A local average in the repulsive lattice gas on the edge-decorated honeycomb lattice

The infinite edge-decorated honeycomb lattice has sites A to E in each cell (x,y). The bonds are A–B, A–C, A–E(0,−1), B–D(−1,0), C–D, D–E and their translates, where a bare letter means cell 0. Each site holds n = 0 or 1 particles. The Boltzmann weight has a factor (1/5)^(nᵢnⱼ) for each bond. Bound ⟨nᵢ⟩ on site B, averaged over the lattice's symmetries, in any periodic Gibbs state.

Bounds are rounded outwards (lower ones down, upper ones up), and the gaps between them come from the printed numbers.

Averaging over lattice symmetries keeps a state Gibbs. In a Gibbs state any finite set of free sites has Boltzmann probabilities given its boundary (the Dobrushin–Lanford–Ruelle equations), but the boundary's distribution is unknown. So any quantity's average lies between its least and greatest conditional mean, and terms that average to zero by symmetry may be added to it first. The tables give these conditional means, with one boundary state for each distinct row of means, and in each ⟨X⟩ is the wanted average.

Let site 0 = B be free, with the boundary 1 = A, 2 = D(−1,0). Take X = n₀.
boundary | odds 0:1 | X
00 | 1:1 | 1/2
01 | 5:1 | 1/6
11 | 25:1 | 1/26
X is least at 11, so ⟨X⟩ ≥ 1/26. X is greatest at 00, so ⟨X⟩ ≤ 1/2.

Let sites 0 = A and 1 = B be free, with the boundary 2 = C, 3 = E(0,−1), 4 = D(−1,0). Take X = n₁, Y = (n₀n₂ + n₀n₃)/2, V = n₁n₄ and W = (n₂ + n₃)/2. By symmetry ⟨Y⟩ = ⟨V⟩ and ⟨X⟩ = ⟨W⟩.
boundary | odds 00:01:10:11 | X | Y | V | W | X − (55/24)(Y − V) − (7/90)(X − W) | X − (44/19)(Y − V) + (1/14)(X − W)
000 | 5:5:5:1 | 3/8 | 0 | 0 | 0 | 0.346 | 45/112
001 | 25:5:25:1 | 3/28 | 0 | 3/28 | 0 | 0.3443 | 0.363
010 | 25:25:5:1 | 13/28 | 3/56 | 0 | 1/2 | 0.344296 | 0.338
011 | 125:25:25:1 | 13/88 | 13/176 | 13/88 | 1/2 | 0.3444 | 0.294
110 | 125:125:5:1 | 63/128 | 3/128 | 0 | 1 | 0.478 | 0.4016
111 | 625:125:25:1 | 63/388 | 13/388 | 63/388 | 1 | 0.523 | 0.401
X − (55/24)(Y − V) − (7/90)(X − W) is least at 010, so ⟨X⟩ ≥ 0.3442. X − (44/19)(Y − V) + (1/14)(X − W) is greatest at 000, so ⟨X⟩ ≤ 45/112.

Let sites 0 = D(−1,0), 1 = A and 2 = B be free, with the boundary 3 = C(−1,0), 4 = E(−1,0), 5 = C, 6 = E(0,−1). Take X = n₂, Y = (n₃ + n₄ + n₅ + n₆)/4, V = (n₀n₂ + n₁n₂)/2 and W = (n₀n₃ + n₀n₄ + n₁n₅ + n₁n₆)/4. By symmetry ⟨X⟩ = ⟨Y⟩ and ⟨V⟩ = ⟨W⟩.
boundary | X | Y | V | W | X + (39/214)(X − Y) + (17/13)(V − W) | X + (13/71)(X − Y) + (16/13)(V − W)
0000 | 9/34 | 0 | 3/68 | 0 | 0.371 | 0.367
0001 | 13/38 | 1/4 | 2/57 | 7/228 | 0.365 | 0.364
0011 | 189/514 | 1/2 | 33/1028 | 7/514 | 0.368 | 0.366
0101 | 169/394 | 1/2 | 13/788 | 11/197 | 0.365 | 0.367503
0111 | 21/46 | 3/4 | 19/1794 | 47/1196 | 0.365 | 0.367
1111 | 0.484379 | 1 | 0.003844 | 97/4097 | 0.36448 | 0.366
X + (39/214)(X − Y) + (17/13)(V − W) is least at 1111, so ⟨X⟩ ≥ 0.3644. X + (13/71)(X − Y) + (16/13)(V − W) is greatest at 0101, so ⟨X⟩ ≤ 0.3676.

Using every such identity gives a linear program for the boundary states' probabilities. Each row below adds one set of free sites, which replaces any that it contains. Gaps are relative to |⟨nᵢ⟩|, which is 0.366 at the last row's midpoint.
region added | unknowns | ⟨nᵢ⟩ ≥ | ⟨nᵢ⟩ ≤ | gap | time
each single site | 7 | 0.354 | 0.383 | 7.9% | 0.01 s
A, B | 6 | 0.3634 | 0.3683 | 1.3% | <0.01 s
A, B, C | 6 | 0.3656 | 0.3673 | 0.46% | <0.01 s
D(−1,0), A, B | 13 | 0.3656 | 0.3673 | 0.46% | 0.02 s
E(0,−1), A, B, C | 11 | 0.3660 | 0.3672 | 0.33% | 0.02 s
C(−1,0), D(−1,0), A, B, C | 14 | 0.36609 | 0.36632 | 0.063% | 0.02 s
C(−1,0), D(−1,0), E(−1,0), A, B, C | 16 | 0.366147 | 0.366216 | 0.019% | 0.04 s
E(0,−1), C(−1,0), D(−1,0), E(−1,0), A, B, C | 7 | 0.366147 | 0.366216 | 0.019% | 0.01 s
E(1,−2), C(0,−1), D(0,−1), E(0,−1), A(1,−1), B(1,−1), A, B | 27 | 0.366150 | 0.366216 | 0.018% | 0.09 s
E(0,−1), E(1,−1), A, B, C, D, A(1,0), B(1,0), C(1,0) | 47 | 0.366162 | 0.366171 | 0.0025% | 0.3 s

In row 9, the range is [0.3056, 0.4175] from one region and its own symmetries alone, [0.3661, 0.3663] with identities between single sites and the same with those between pairs. The largest shifts, in total variation, that each neighbour alone can cause in a site's distribution sum to as much as 3×1/3 = 1.00, so Dobrushin's criterion does not apply. With the weight (1/5)^(nᵢnⱼ) changed to w^(nᵢnⱼ), row 9 gives [0.3621, 0.3623] at w = 1/15, [0.3630, 0.3632] at w = 1/8, [0.3765, 0.3767] at w = 1/3 and [0.3974, 0.3975] at w = 1/2.